Two-electron density-matrix bounds for singlet germylene (GeH₂), (6e, 6o)

The model geometry, chosen for the singlet, is C2v, with these bond lengths in Å: each Ge–H 1.60. Angle: H1–Ge–H2 91°. H is the Coulomb Hamiltonian of 6 electrons in the 6 natural orbitals of a ¹A₁ CASSCF/cc-pVDZ solution, with 14 inner orbitals (7 a₁, 1 a₂, 3 b₁, 3 b₂) kept full. This finite model is defined by its integrals in double precision, and its lower bounds say nothing about the continuum.

Orbitals (C2v labels; main atomic weights):
1 (a₁): σ(Ge–H); H 1s 48%, Ge 4s 35%
2 (b₂): σ(Ge–H); H 1s 58%, Ge 4p 41%
3 (a₁): on Ge; Ge 4s 49%, Ge 4p 46%
4 (b₁): Ge 4pπ
5 (b₂): σ*(Ge–H); Ge 4p 57%, H 1s 41%
6 (a₁): σ*(Ge–H); H 1s 45%, Ge 4p 36%

The determinant Φ with occupations |222000⟩ lies at −2076.4425 hartree. E is H's lowest singlet eigenvalue, in millihartree (mEh) from there, and −E will be called the correlation energy. How closely does each positivity condition bound E, and what does it forbid?

Energy bounds are rounded outwards (lower ones down, upper ones up). The gaps and percentages that follow come from the printed numbers, and are rounded down where marked ≥.

⟨H⟩ is linear in the one- and two-electron density matrices (the moments), so its minimum under conditions that every state obeys is a lower bound, here certified in interval arithmetic. The minimizing moments are called the optimum. With annihilators a, occupations n = a†a and their total N, ⟨B†B⟩ ≥ 0 for any linear combination B of monomials aa (D), a†a† (Q) or a†a (G). For aaa (T1) or a†aa (T2), the three-electron terms cancel in ⟨B†B + BB†⟩ ≥ 0. The moments are spin-invariant, and obey the sum rules ⟨X(N − 6)⟩ = ⟨XS_z⟩ = 0 for X = 1 or a†a. So the 6 electrons form 6 singlet and 9 triplet pairs, as do the 6 holes. The 135 distinct moments fill blocks of these sizes.
operators | A₁ | A₂ | B₁ | B₂
D, Q, spin 0 | 10 | 2 | 3 | 6
D, Q, spin 1 | 4 | 2 | 3 | 6
G, spin 0 | 14 | 4 | 6 | 12
G, spin 1 | 14 | 4 | 6 | 12
T1, spin 1/2 | 23 | 12 | 13 | 22
T1, spin 3/2 | 4 | 6 | 4 | 6
T2, spin 1/2 | 72 | 36 | 40 | 68
T2, spin 3/2 | 27 | 18 | 17 | 28

H couples Φ by V = 86 mEh to a function with occupations |220200⟩ that lies Δ = 431 above it, so those two alone reach about Δ/2 − √(V² + Δ²/4) = −17. Full CI (56 ¹A₁ functions) gives a state Ψ with the leading weights |222000⟩ 0.940, |220200⟩ 0.030, |112011⟩ 0.0079, |202020⟩ 0.0057, |211011⟩ 0.0039, |202002⟩ 0.0032 and occupations 1.982, 1.969, 1.927, 0.064, 0.031, 0.026. Ψ proves E ≤ −50.2609 and is numerically exact, so a lower bound's gap to that is its own slack. Among cheaper upper bounds, CISD (20 functions) gives −48.48, CISDT (36 functions) gives −48.55 and CISDTQ (52 functions) gives −50.2460.

In the ladder, Pauli caps each spin orbital at one electron. An eigenvalue is the least value of a condition's mean square over B with coefficients of norm 1, and the last column has those below −10⁻⁵ of the next two conditions, at each optimum.
conditions | E ≥ | gap | gap over −E | seconds | eigenvalues
D | −1513 | 1462.7391 | 2910% | 0.03 | Q −2.0, G −5.9
D+Pauli | −1030 | 979.7391 | 1949% | 0.02 | Q −0.97, G −2.6
DQ | −81.1 | 30.8391 | 61% | 0.04 | G −0.089, T1 −0.043
DG | −58.82 | 8.5591 | 17% | 0.05 | Q −0.031, T1 −0.026
DQG | −53.70 | 3.4391 | 6.8% | 0.08 | T1 −0.0058, T2 −0.0077
DQG+T1 | −50.887 | 0.6261 | 1.2% | 0.1 | T2 −0.0012
DQG+T2 | −50.2761 | 0.0152 | 0.030% | 0.4 | –
DQG+T1+T2 | −50.2761 | 0.0152 | 0.030% | 0.4 | –

D alone lets orbital 2 [σ(Ge–H)] hold 2.95 electrons, and Pauli closes 33% of the D gap.

The D+Pauli optimum violates Q, for example on orbitals 1, 2 [σ(Ge–H)]. Take B₁ = a†₁↑a†₁↓ and B₂ = a†₂↑a†₂↓.
rounded mean of | Ψ | D+Pauli
B₁†B₁ = (1−n₁↑)(1−n₁↓) = 1 − n₁↑ − n₁↓ + n₁↑n₁↓ | 0.004 | 0.206
B₂†B₂ = (1−n₂↑)(1−n₂↓) = 1 − n₂↑ − n₂↓ + n₂↑n₂↓ | 0.009 | 0.143
B₁†B₂ = a₁↓a₁↑a†₂↑a†₂↓ = a†₂↑a†₂↓a₁↓a₁↑ | 0.005 | −1.089
In the last column the cross term's size exceeds the Cauchy–Schwarz limit √(0.206×0.143) = 0.172. For B = B₁ + B₂, ⟨B†B⟩ = 0.206 + 0.143 − 2×1.089 = −1.829, against 0.023 in Ψ. In all, Q closes 97% of the D+Pauli gap. Imposing this 2×2 block alone gives E ≥ −858, or 18% of the gain from Q. All of Q on these 2 orbitals gives E ≥ −662, or 39% of that gain.

The DQ optimum violates G, for example on orbitals 2 [σ(Ge–H)] and 5 [σ*(Ge–H)]. Take B₁ = a†₅↓a₂↓ and B₂ = a†₂↑a₅↑.
rounded mean of | Ψ | DQ
B₁†B₁ = n₂↓(1−n₅↓) = n₂↓ − n₂↓n₅↓ | 0.978 | 0.945
B₂†B₂ = (1−n₂↑)n₅↑ = n₅↑ − n₂↑n₅↑ | 0.009 | −0.006
B₁†B₂ = a†₂↓a₅↓a†₂↑a₅↑ = a†₂↑a†₂↓a₅↓a₅↑ | −0.076 | −0.137
The last column's −0.006 for B₂ is already impossible, and the cross term makes it worse. For B = B₁ + 5B₂, ⟨B†B⟩ = 0.945 − 25×0.006 − 10×0.137 = −0.575, against 0.443 in Ψ. In all, G closes 89% of the DQ gap. Imposing this 2×2 block alone gains next to nothing. All of G on these 2 orbitals gives E ≥ −80.6, or 1.8% of the gain from G.

The DG optimum violates Q, for example on orbitals 2 [σ(Ge–H)], 3 [on Ge] and 4 [Ge 4pπ]. Take B₁ = a†₄↑a†₄↓, B₂ = a†₃↑a†₃↓ and B₃ = a†₂↑a†₂↓.
rounded mean of | Ψ | DG
B₁†B₁ = (1−n₄↑)(1−n₄↓) = 1 − n₄↑ − n₄↓ + n₄↑n₄↓ | 0.9679 | 0.9605
B₂†B₂ = (1−n₃↑)(1−n₃↓) = 1 − n₃↑ − n₃↓ + n₃↑n₃↓ | 0.0329 | 0.0359
B₃†B₃ = (1−n₂↑)(1−n₂↓) = 1 − n₂↑ − n₂↓ + n₂↑n₂↓ | 0.0094 | 0.0109
B₁†B₂ = a₄↓a₄↑a†₃↑a†₃↓ = a†₃↑a†₃↓a₄↓a₄↑ | −0.1708 | −0.1820
B₁†B₃ = a₄↓a₄↑a†₂↑a†₂↓ = a†₂↑a†₂↓a₄↓a₄↑ | −0.0031 | −0.0201
B₂†B₃ = a₃↓a₃↑a†₂↑a†₂↓ = a†₂↑a†₂↓a₃↓a₃↑ | 0.0049 | −0.0074
For B = B₁ + 4B₂ + 3B₃, the last column gives ⟨B†B⟩ = 0.9605 + 16×0.0359 + 9×0.0109 − 8×0.1820 − 6×0.0201 − 24×0.0074 = −0.1212, against 0.3115 in Ψ. In all, Q closes 60% of the DG gap. Imposing this 3×3 block alone gives E ≥ −58.78, or 0.8% of the gain from Q. All of Q on these 3 orbitals gives E ≥ −58.78, or 0.8% of that gain.

The DQG optimum violates T1, for example on orbitals 2 [σ(Ge–H)], 3 [on Ge] and 5, 6 [σ*(Ge–H)]. Take B₁ = a₃↓a₃↑a₂↑, B₂ = a₆↓a₆↑a₂↑ and B₃ = a₅↓a₅↑a₂↑ (braces are anticommutators).
rounded mean of | Ψ | DQG
{B₁†, B₁} = n₂↑n₃↑n₃↓ + (1−n₂↑)(1−n₃↑)(1−n₃↓) = 1 − n₂↑ − n₃↑ − n₃↓ + n₂↑n₃↑ + n₂↑n₃↓ + n₃↑n₃↓ | 0.9480 | 0.9544
{B₂†, B₂} = n₂↑n₆↑n₆↓ + (1−n₂↑)(1−n₆↑)(1−n₆↓) | 0.0093 | 0.0096
{B₃†, B₃} = n₂↑n₅↑n₅↓ + (1−n₂↑)(1−n₅↑)(1−n₅↓) | 0.0069 | 0.0044
{B₁†, B₂} = [n₂↑ + (1−n₂↑)]a†₃↑a†₃↓a₆↓a₆↑ = a†₃↑a†₃↓a₆↓a₆↑ | −0.0167 | −0.0044
{B₁†, B₃} = [n₂↑ + (1−n₂↑)]a†₃↑a†₃↓a₅↓a₅↑ = a†₃↑a†₃↓a₅↓a₅↑ | −0.0460 | −0.0690
{B₂†, B₃} = [n₂↑ + (1−n₂↑)]a†₆↑a†₆↓a₅↓a₅↑ = a†₆↑a†₆↓a₅↓a₅↑ | 0.0072 | 0.0067
For B = B₁ − 4B₂ + 9B₃, the last column gives ⟨B†B + BB†⟩ = 0.9544 + 16×0.0096 + 81×0.0044 + 8×0.0044 − 18×0.0690 − 72×0.0067 = −0.2248, against 0.4429 in Ψ. In all, T1 closes 82% of the DQG gap. Imposing this 3×3 block alone gives E ≥ −53.37, or 12% of the gain from T1. All of T1 on these 4 orbitals gives E ≥ −53.26, or 16% of that gain.

The DQG optimum violates T2, for example on orbitals 1 [σ(Ge–H)] and 5, 6 [σ*(Ge–H)]. Take B₁ = a†₆↓a₅↑a₁↓ and B₂ = a†₅↓a₆↑a₁↓.
rounded mean of | Ψ | DQG
{B₁†, B₁} = n₁↓n₅↑(1−n₆↓) + (1−n₁↓)(1−n₅↑)n₆↓ = n₆↓ + n₁↓n₅↑ − n₁↓n₆↓ − n₅↑n₆↓ | 0.0110 | 0.0132
{B₂†, B₂} = n₁↓(1−n₅↓)n₆↑ + (1−n₁↓)n₅↓(1−n₆↑) | 0.0052 | 0.0007
{B₁†, B₂} = −[n₁↓ + (1−n₁↓)]a†₅↑a†₅↓a₆↓a₆↑ = −a†₅↑a†₅↓a₆↓a₆↑ | −0.0072 | −0.0067
In the last column the cross term's size exceeds the Cauchy–Schwarz limit √(0.0132×0.0007) = 0.0030. For B = B₁ + 2B₂, ⟨B†B + BB†⟩ = 0.0132 + 4×0.0007 − 4×0.0067 = −0.0108, against 0.0030 in Ψ. In all, T2 closes 99.6% of the DQG gap. Imposing this 2×2 block alone gives E ≥ −53.27, or 13% of the gain from T2. All of T2 on these 3 orbitals gives E ≥ −53.01, or 20% of that gain.

The DQG+T1 optimum violates T2, for example on orbitals 2 [σ(Ge–H)] and 4 [Ge 4pπ]. For B = a†₄↓a₄↑a₂↑, {B†, B} = n₂↑n₄↑(1−n₄↓) + (1−n₂↑)(1−n₄↑)n₄↓ = n₄↓ + n₂↑n₄↑ − n₂↑n₄↓ − n₄↑n₄↓ has the rounded mean 0.0000 in Ψ, but −0.0003 in that optimum. In all, T2 closes 98% of the DQG+T1 gap. Imposing this inequality alone gives E ≥ −50.870, or 2.8% of the gain from T2. All of T2 on these 2 orbitals gives E ≥ −50.870, or 2.8% of that gain.

The optima's moments, here and above, are uncertified. In this selection, n with no arrow counts both spins, and S is an orbital's spin.
rounded mean of | Ψ | DQG+T1+T2 | DQG+T1 | DQG | DQ
n₁ | 1.982 | 1.982 | 1.982 | 1.977 | 1.954
n₂ | 1.969 | 1.969 | 1.968 | 1.968 | 1.952
n₃ | 1.927 | 1.927 | 1.925 | 1.919 | 1.938
n₄ | 0.064 | 0.064 | 0.067 | 0.073 | 0.062
n₅ | 0.031 | 0.031 | 0.032 | 0.035 | 0.049
n₆ | 0.026 | 0.026 | 0.027 | 0.027 | 0.046
a†₄↑a†₄↓a₃↓a₃↑ | −0.171 | −0.171 | −0.173 | −0.177 | −0.166
a†₅↑a†₅↓a₂↓a₂↑ | −0.076 | −0.076 | −0.076 | −0.085 | −0.137
a†₆↑a†₆↓a₂↓a₂↑ | −0.058 | −0.058 | −0.059 | −0.060 | −0.097
S₅·S₆ | −0.009 | −0.009 | −0.008 | −0.006 | −0.024
S₁·S₂ | −0.006 | −0.006 | −0.005 | −0.005 | −0.013

So −50.2761 ≤ E ≤ −50.2609. CISD provably holds at least 48.48/53.70 ≥ 90.2% of the correlation energy by DQG, and 48.48/50.2761 ≥ 96.4% by DQG+T1+T2.